A waveguide of width 4 with three bulges

x | 0 | 2 | 8 | 11 | 13 | 17 | 20
ceiling | 4 | 7 | 4 | 7 | 5 | 8 | 4
floor | 0 | 1 | 0 | 1 | 0 | 1 | 0

Two hard walls run straight between these heights, and level beyond them. Bound the eigenvalues λₙ of −∇² below the continuum.

Bounds are rounded outwards (lower ones down, upper ones up), and all levels with the potential V are rounded down. Gaps and percentages come from the printed numbers, and those over 300% keep two significant digits.

The continuum's edge is π²/16 = 0.6168503. A cross-section of width w costs at least V = π²/w², so the lowest level of −f″ + Vf is a lower bound. Trial states f(x) times the local transverse ground state instead see W = V + (π²(a² + ab + b²)/3 + (a − b)²/4)/w², where a and b are the floor's and ceiling's slopes. So every level of −f″ + Wf is an upper bound (Born–Huang).

x | w | a, b | Ww²
0 to 2 | 4 to 6 | 1/2, 3/2 | 25π²/12 + 1/4 = 20.81
2 to 8 | 6 to 4 | −1/6, −1/2 | 121π²/108 + 1/36 = 11.09
8 to 11 | 4 to 6 | 1/3, 1 | 40π²/27 + 1/9 = 14.73
11 to 13 | 6 to 5 | −1/2, −1 | 19π²/12 + 1/16 = 15.69
13 to 17 | 5 to 7 | 1/4, 3/4 | 61π²/48 + 1/16 = 12.61
17 to 20 | 7 to 4 | −1/3, −4/3 | 16π²/9 + 1/4 = 17.80

At the energy edge − κ², the solution that decays on the left starts with f′/f = κ. By Sturm, a level lies lower exactly if f has a node or ends with f′/f < −κ. In unit steps, integrate with each step's least V at κ = 0.56, and with its largest W at κ = 0.32. The integration carries unrounded values.

to x | w there | least V | f′/f | largest W | f′/f
1 | 5 | 0.395 | 0.420 | 1.301 | 0.756
2 | 6 | 0.274 | 0.274 | 0.832 | 0.620
3 | 17/3 | 0.274 | 0.192 | 0.345 | 0.266
4 | 16/3 | 0.307 | 0.164 | 0.390 | 0.106
5 | 5 | 0.347 | 0.179 | 0.443 | 0.030
6 | 14/3 | 0.395 | 0.228 | 0.509 | 0.024
7 | 13/3 | 0.453 | 0.305 | 0.590 | 0.096
8 | 4 | 0.526 | 0.399 | 0.693 | 0.242
9 | 14/3 | 0.453 | 0.392 | 0.921 | 0.495
10 | 16/3 | 0.347 | 0.314 | 0.677 | 0.442
11 | 6 | 0.274 | 0.216 | 0.518 | 0.309
12 | 11/2 | 0.274 | 0.153 | 0.519 | 0.239
13 | 5 | 0.326 | 0.153 | 0.628 | 0.283
14 | 11/2 | 0.326 | 0.153 | 0.504 | 0.212
15 | 6 | 0.274 | 0.107 | 0.417 | 0.091
16 | 13/2 | 0.234 | 0.032 | 0.350 | −0.075
17 | 7 | 0.201 | −0.071 | 0.298 | −0.336
18 | 6 | 0.201 | −0.191 | 0.494 | −0.538
19 | 5 | 0.274 | −0.272 | 0.712 | −0.712
20 | 4 | 0.395 | −0.250 | 1.112 | −0.524

The first ends above −0.56 with no node, so no level is below 0.3032. The second ends below −0.32, so λ₁ ≤ 0.5145. These and finer steps give these levels, where with V only the first is a bound:

step | levels with V | with W
1 | 0.3122, 0.4011, 0.4602, 0.60727 | 0.5133, 0.5826
1/4 | 0.3333, 0.4244, 0.4862 | 0.4768, 0.5479
1/32 | 0.3400, 0.4319, 0.4947 | 0.4672, 0.5387

Cutting off a lead 1.5 widths down with a Robin wall of coefficient κ leaves a tail that costs at least its threshold minus κ². So λₙ is at least the smaller of that and the cut region's n-th level, which finite elements bound by Lehmann–Goerisch. The same functions, with tails that decay at the rate κ, give upper bounds. Binding is the edge minus the upper bound.

n | κ | lower | upper | binding/edge | gap/binding
1 | 0.4586 | 0.406424 | 0.406431 | 34.1% | 0.0033%
2 | 0.3421 | 0.499778 | 0.499784 | 19.0% | 0.0051%
3 | 0.1946 | 0.578955 | 0.578966 | 6.14% | 0.029%

Neumann cuts at x = 0 and 20 leave level 4 at or above 0.7315, so exactly three levels lie below the edge. Of the binding energies of the first three, in steps of 1/32, V gives 132%, 158% and 320%, and W gives 71%, 67% and nothing.